Testing the textbook uncertainty estimate for a linear-plus-cubic potential on the line

(a) A particle on the line has H = −d²/dx² + V with V = |x|³/4 + 2|x| (ħ²/2m = 1). E₀ is its lowest energy among odd states. The kinetic energy here is at least (9/4)/⟨x²⟩. Let C be the minimum over s > 0 of F = 9/(4s²) + V(s). Prove or refute the claim E₀ ≥ C.
(b) As in (a), with V = 4|x|³ + 2|x|.
(c) As in (a), with V = 9|x|³ + 2|x|.

Bounds, including those on C, are rounded outwards (lower ones down, upper ones up). Gaps and percentages come from the rounded numbers as printed.

(a) Writing ψ = xf(|x|) makes f a radial function in 3 dimensions, with ∇²f = f″ + 2f′/x and weight x². Below, x stands for |x|.

Jensen's inequality would settle it if V were convex in x², but 2x is concave in it. Here F = s³/4 + 2s + 9/(4s²), and
  s²(F − 35/8) = s⁵/4 + 2s³ − 35s²/8 + 9/4 = s(s − 7/6)²(s²/4 + 7s/12 + 145/48) + (203/108)(s − 35/32)² + 157/110592 ≥ 0
while F(6/5) = 54/125 + 12/5 + 25/16 = 8789/2000 < 4.395. So C is at most that, and at least 35/8 = 4.375.

The state f = e^(−a²x²/2) has ⟨xⁿ⁺²⟩/⟨xⁿ⟩ = (n + 3)/(2a²) and ⟨x⟩ = 2/(√π·a), and kinetic energy 3a²/2. So ⟨H⟩ = 3a²/2 + 1/(√π·a³) + 4/(√π·a), which has a minimum near a = 1.07, and a = 1 gives E₀ ≤ 3/2 + 1/√π + 4/√π = 3/2 + 5/√π < 4.321. That is less than C, so the claim is false.

A valid lower bound. For real W(x), integrating ‖f′ + Wf‖² by parts gives H = A†A + U, with A = d/dx + W and U = V + div W − W², where div W = W′ + 2W/x (it is enough to treat f that vanish near x = 0). As A†A ≥ 0, E₀ ≥ inf U, and a number lies under U if the difference can be written with no negative term. With W = bx + a, U = x³/4 − b²x² + (2 − 2ab)x + 3b − a² + 2a/x, and inf U is largest near a = 0.123 and b = 1.06. For W = 21x/20 + 21/160,
  div W = 63/20 + 21/(80x) and W² = 441x²/400 + 441x/1600 + 441/25600
  U = x³/4 − 441x²/400 + 2759x/1600 + 80199/25600 + 21/(80x)
  x(U − 851/200) = x⁴/4 − 441x³/400 + 2759x²/1600 − 28729x/25600 + 21/80 = (x − 31/20)²[(1/4)(x − 131/200)² + 199/160000] + 603x/640000 + 1463/800000 ≥ 0
so E₀ ≥ 851/200 = 4.255.

So 4.255 ≤ E₀ ≤ 4.321, a gap of 1.5% of the height above the bottom of the well. Numerically (uncertified) E₀ ≈ 4.2858. On the same scale the lower bound misses it by 0.72%, and the upper by 0.82%. C ≈ 4.3815 lies above the numerical E₀ by 2.2% of that scale.

(b) Jensen's inequality would settle it if V were convex in x², but 2x is concave in it. Here F = 4s³ + 2s + 9/(4s²), and
  s²(F − 178/25) = 4s⁵ + 2s³ − 178s²/25 + 9/4 = (s − 4/5)²(4s³ + 32s²/5 + 242s/25 + 34/125) + 4(s − 18/25)² + 29/12500 ≥ 0
while F(3/4) = 27/16 + 3/2 + 4 = 115/16 < 7.188. So C is at most that, and at least 178/25 = 7.12.

With W = kx + b + a/x, U = 4x³ − k²x² + (2 − 2bk)x − 2ak − b² + 3k + (2b − 2ab)/x + (a − a²)/x², and inf U is largest near a = 0.0563, b = −0.233 and k = 2.70. For W = 21x/8 − 3/16 + 1/(20x),
  div W = 63/8 − 3/(8x) + 1/(20x²) and W² = 441x²/64 − 63x/64 + 381/1280 − 3/(160x) + 1/(400x²)
  U = 4x³ − 441x²/64 + 191x/64 + 9699/1280 − 57/(160x) + 19/(400x²)
  x²(U − 289/40) = 4x⁵ − 441x⁴/64 + 191x³/64 + 451x²/1280 − 57x/160 + 19/400 = (x − 4/5)²[4x(x − 1/4)² + (1543/1024)(x − 318/1543)² + 1009/98752] + 13x⁴/5120 + 41x³/6400 ≥ 0
so E₀ ≥ 289/40 = 7.225. That exceeds C, so the claim is true here.

Upper bound. The mean energy of any trial state is at least E₀. The state f = e^(−a²x²/2) has ⟨xⁿ⁺²⟩/⟨xⁿ⟩ = (n + 3)/(2a²) and ⟨x⟩ = 2/(√π·a), and kinetic energy 3a²/2. So ⟨H⟩ = 3a²/2 + 16/(√π·a³) + 4/(√π·a), which has a minimum near a = 1.62, and a = 8/5 gives E₀ ≤ 96/25 + 125/(32√π) + 5/(2√π) < 7.455.

So 7.225 ≤ E₀ ≤ 7.455, a gap of 3.1% of the height above the bottom of the well. Numerically (uncertified) E₀ ≈ 7.4437. On the same scale the lower bound misses it by 2.9%, and the upper by 0.15%. C ≈ 7.1561 lies below the numerical E₀ by 3.9% of that scale.

(c) Jensen's inequality would settle it if V were convex in x², but 2x is concave in it. Here F = 9s³ + 2s + 9/(4s²), and
  s²(F − 9) = 9s⁵ + 2s³ − 9s² + 9/4 = (s − 2/3)²(9s³ + 12s² + 14s + 7/3) + 2(s − 7/9)² + 1/324 ≥ 0
while F(2/3) = 8/3 + 4/3 + 81/16 = 145/16 < 9.07. So C is at most that, and at least 9.

With W = kx + b + a/x, U = 9x³ − k²x² + (2 − 2bk)x − 2ak − b² + 3k + (2b − 2ab)/x + (a − a²)/x², and inf U is largest near a = 0.0714, b = −0.359 and k = 3.71. For W = 19x/5 − 2/5 + 2/(25x),
  div W = 57/5 − 4/(5x) + 2/(25x²) and W² = 361x²/25 − 76x/25 + 96/125 − 8/(125x) + 4/(625x²)
  U = 9x³ − 361x²/25 + 126x/25 + 1329/125 − 92/(125x) + 46/(625x²)
  x²(U − 55/6) = 9x⁵ − 361x⁴/25 + 126x³/25 + 1099x²/750 − 92x/125 + 46/625 = (x − 4/5)²[9x(x − 1/4)² + (3249/736)(x − 46/285)² + 1733x²/44160] + 61x⁴/9600 + 41x³/600 ≥ 0
so E₀ ≥ 55/6 > 9.16. That exceeds C, so the claim is true here.

Upper bound. The state f = e^(−a²x²/2) has ⟨xⁿ⁺²⟩/⟨xⁿ⟩ = (n + 3)/(2a²) and ⟨x⟩ = 2/(√π·a), and kinetic energy 3a²/2. So ⟨H⟩ = 3a²/2 + 36/(√π·a³) + 4/(√π·a), which has a minimum near a = 1.87, and a = 15/8 gives E₀ ≤ 675/128 + 2048/(375√π) + 32/(15√π) < 9.56.

So 9.16 ≤ E₀ ≤ 9.56, a gap of 4.2% of the height above the bottom of the well. Numerically (uncertified) E₀ ≈ 9.541. On the same scale the lower bound misses it by 4.0%, and the upper by 0.20%. C ≈ 9.056 lies below the numerical E₀ by 5.1% of that scale.